The hyperfine ground state of a manganese ion with 19 nuclei

A spin 2, S₁, has H = Σ A S₁·I (model values, MHz) with 1 × ⁵⁵Mn (I = 5/2, A = 30), 12 × ¹⁴N (I = 1, A = 20), 2 × ¹⁴N (I = 1, A = 3) and 4 × ¹H (I = 1/2, A = 2). Bound the lowest energy E₀.

Bounds are rounded outwards (lower ones down, upper ones up), term by term in the sums for δ. Errors come from the printed bounds.

E₀ is at least the sum of the minima of H's parts, and for spins a ≤ b a dot product lies between −a(b+1) and ab. Nucleus by nucleus, E₀ ≥ −30×2×(5/2 + 1) − 12×20×1×(2 + 1) − 2×3×1×(2 + 1) − 4×2×(1/2)×(2 + 1) = −960.

Call the groups' total spins S₂ to S₅. A star of bonds has no sign problem, so by Perron–Frobenius the ground state has each at its largest size, K = 5/2 for S₂, 12×1 = 12 for S₃, 2×1 = 2 for S₄ and 4×1/2 = 2 for S₅. Lieb–Mattis gives its total spin, S = |5/2 + 12 + 2 + 2 − 2| = 33/2. The collinear state gives E₀ ≤ −2×(30×5/2 + 20×12 + 3×2 + 2×2) = −650, and group by group E₀ ≥ −30×2×(5/2 + 1) − 20×2×(12 + 1) − 3×2×(2 + 1) − 2×2×(2 + 1) = −760.

Slice the couplings into nested layers, each with one coupling to a sum of spins S(…):
  10 S₁·S₂ ≥ −10×2×(5/2 + 1) = −70
  17 S₁·S(2,3) ≥ −17×2×(29/2 + 1) = −527
  S₁·S(2,3,4) ≥ −1×2×(33/2 + 1) = −35
  2 S₁·S(2,3,4,5) ≥ −2×2×(37/2 + 1) = −78
So E₀ ≥ −710.

Split S₁ into 4 spins 1/2, and minimize each alone. For spin 1/2 and A > 0 the ground state has every group up and the central spin down, mixed with single flip-flops. Its energy is −ΣAK/2 − δ, where the secular equation reads δ = Σ A²K/(2ΣAK + 2δ − A). Here 2ΣAK = 650 and A²K = 30²×5/2 = 2250, 20²×12 = 4800, 3²×2 = 18, 2²×2 = 8. The right side falls with δ, so upper and lower bounds alternate, starting from half the largest A:
  δ ≤ 15 gives δ ≥ 2250/650 + 4800/660 + 18/677 + 8/678 ≥ 3.46 + 7.27 + 0.02 + 0.01 = 10.76
  δ ≥ 10.76 gives δ ≤ 2250/641.52 + 4800/651.52 + 18/668.52 + 8/669.52 ≤ 3.51 + 7.37 + 0.03 + 0.02 = 10.93
  δ ≤ 10.93 gives δ ≥ 2250/641.86 + 4800/651.86 + 18/668.86 + 8/669.86 ≥ 3.505 + 7.363 + 0.026 + 0.011 = 10.905
  δ ≥ 10.905 gives δ ≤ 2250/641.81 + 4800/651.81 + 18/668.81 + 8/669.81 ≤ 3.506 + 7.365 + 0.027 + 0.012 = 10.91
So E₀ ≥ −4×(650/4 + 10.91) = −693.64.

From above, couple spins of sizes a and b to c (a ⊗ b → c), step by step. In a coupled state Sᵢ acts as gᵢS(X) (projection theorem), with g = 1 at first. Joining X to Y adds the energy G times the product S(X)·S(Y), where G = Σ A gᵢgⱼ over the bonds between them:
  Align S(2,3) to 29/2: g = 5/29 for spin 5/2 and 24/29 for spin 12.
  Align S(4,5) to 4: g = 1/2.
  S₁ with S(2,3), 2 ⊗ 29/2 → 25/2: product (168.75 − 6 − 224.75)/2 = −31, G = 30×(5/29) + 20×(24/29) = 630/29, energy −19530/29; g scales by (6 − 31)/168.75 = −4/27 and 31/27.
  S(1,2,3) with S(4,5), 25/2 ⊗ 4 → 33/2: product (288.75 − 168.75 − 20)/2 = 50, G = 3×(−4/27)×(1/2) + 2×(−4/27)×(1/2) = −10/27, energy −500/27.
So E₀ ≤ −19530/29 − 500/27 < −691.96, with S = 33/2.

Diagonalizing 70 states certifies −693.35 ≤ E₀ ≤ −693.34 MHz. Measured from the upper end, and relative to the 43.34 that it gains below the collinear state, the errors are 615% for nuclei, 154% for groups, 38% for layers, 0.69% for δ and 3.2% for the coupled state. At total Sᶻ = 33/2, ⟨Sᶻ⟩ ≈ −1.858 for S₁, 2.457 for S₂, 11.901 for S₃, 2.000 for S₄ and 2.000 for S₅.